The second electron miniband of an InAs/InP superlattice with four layers in 16.5 nm

At zero in-plane momentum, an electron's envelope u(z) has H = −(d/dz) p (d/dz) + V, with p = (38.1/m) meV nm² for a relative mass m. These model layers repeat without end:

layer | material | d (nm) | V (meV) | m
1 | InP | 3.5 | 600 | 0.08
2 | InAs | 3.5 | 0 | 0.023
3 | InP | 3.5 | 600 | 0.08
4 | InAs | 6 | 0 | 0.023

Enclose miniband 2 for all Bloch vectors, in meV.

All bounds are rounded outwards (lower ones down, upper ones up). Widths, gaps and percentages come from the printed bounds.

A free (Neumann) cut lets u jump, so it can only lower the levels. A hard (Dirichlet) one forces u = 0, and can only raise them. Neither leaves any dependence on the Bloch vector. Cutting all four interfaces leaves boxes with levels V + p(jπ/d)², from j = 0 if free and j = 1 if hard. Here p ≈ 476.3, 1656.5, 476.3, 1656.5 and pπ²/d² ≈ 383.7, 1335, 383.7, 454.1. Rounded outwards, the free levels start 0, 0, 454 and the hard ones 455, 984, 984.

Cutting through the middles of layers 1 and 3 leaves two wells.

between layers | lowest free levels ≥ | lowest hard levels ≤
1 and 3 | 200.6, 762.1 | 226.1, 1146.1
3 and 1 | 117.2, 525.9 | 127.5, 614.2

Sorted, these put miniband 2 in [200.6, 226.1] and miniband 3 above 525.9, which proves a gap between them.

Each level is certified by a count. A layer's solution with end values u and w gives ⟨H − E⟩ = a(u² + w²) − 2buw, where q = √(|E − V|/p), a = pq cot qd and b = pq/sin qd (hyperbolic if E < V). Adding these forms gives an exact Schur complement, a cyclic matrix in which neighbouring interfaces couple by −b (the last by +b if u is antiperiodic). So the levels below E number Σ ⌊qd/π⌋, over layers with E > V, plus that matrix's negative pivots (Wittrick–Williams).

By Floquet theory the bottom of miniband 2 is the second antiperiodic level. At E = 212.3, with p and q unrounded in the later columns:

layer | E − V | q | qd | a | b
1 | −387.7 | 0.9023 | 3.158 | 431.256 | 36.603
2 | 212.3 | 0.3580 | 1.253 | 195.086 | 624.290
3 | −387.7 | 0.9023 | 3.158 | 431.256 | 36.603
4 | 212.3 | 0.3580 | 2.148 | −386.138 | 707.660

From the interface before layer 1, the diagonal is 45.118, 626.342, 626.342, 45.118 and the corner entry 707.660. These rounded entries have pivots 45.1, 597, −26.9, 235, of the same signs as the exact ones, so the count is 0 + 1 = 1 and the bottom is above 212.3.

The top of miniband 2 is the second periodic level. At E = 213.8:

layer | E − V | q | qd | a | b
1 | −386.2 | 0.9005 | 3.152 | 430.44 | 36.76
2 | 213.8 | 0.3593 | 1.257 | 192.86 | 625.59
3 | −386.2 | 0.9005 | 3.152 | 430.44 | 36.76
4 | 213.8 | 0.3593 | 2.156 | −393.95 | 713.70

From the interface before layer 1, the diagonal is 36.49, 623.30, 623.30, 36.49 and the corner entry −713.70. These rounded entries have pivots 36.5, 586, −44.2, −197, of the same signs as the exact ones, so the count is 0 + 2 = 2 and the top is below 213.8.

Bisecting on the same count gives the levels for each choice of cut:

cut at | bottom ≥ | top ≤ | excess over the last row's width | time
every interface | 0 | 984 | 7.4×10⁴% | –
every barrier | 200.6 | 226.1 | 1832% | 0.2 s
middle of layer 1 only | 206.6 | 219.4 | 870% | 50 ms on average
middle of layer 2 only | 212 | 558 | 2.6×10⁴% | –
middle of layer 3 only | 206.6 | 219.4 | 870% | –
middle of layer 4 only | 122 | 558 | 3.3×10⁴% | –
no cut | 212.39 | 213.71 | – | 29 ms

The free cut in layer 1 loses about 5.8 at the bottom. Adding γu² just after it and subtracting γu² just before it changes nothing in the uncut crystal, but makes the bound 210.57 at γ = 210, 212.39 at γ = 420 and 131.42 at γ = 850 meV nm. These γ are chosen from the uncut crystal's edge state, as about half, once and twice its p(du/dz)/u ≈ 424 there.

With no cut, the bottom is also at most 212.40 and the top at least 213.70, so the width lies in [1.30, 1.32]. Miniband 1 ends in [122.21, 122.22], so the gap below lies in [90.17, 90.19]. Miniband 3 starts in [557.88, 557.89], so the gap above lies in [344.17, 344.19].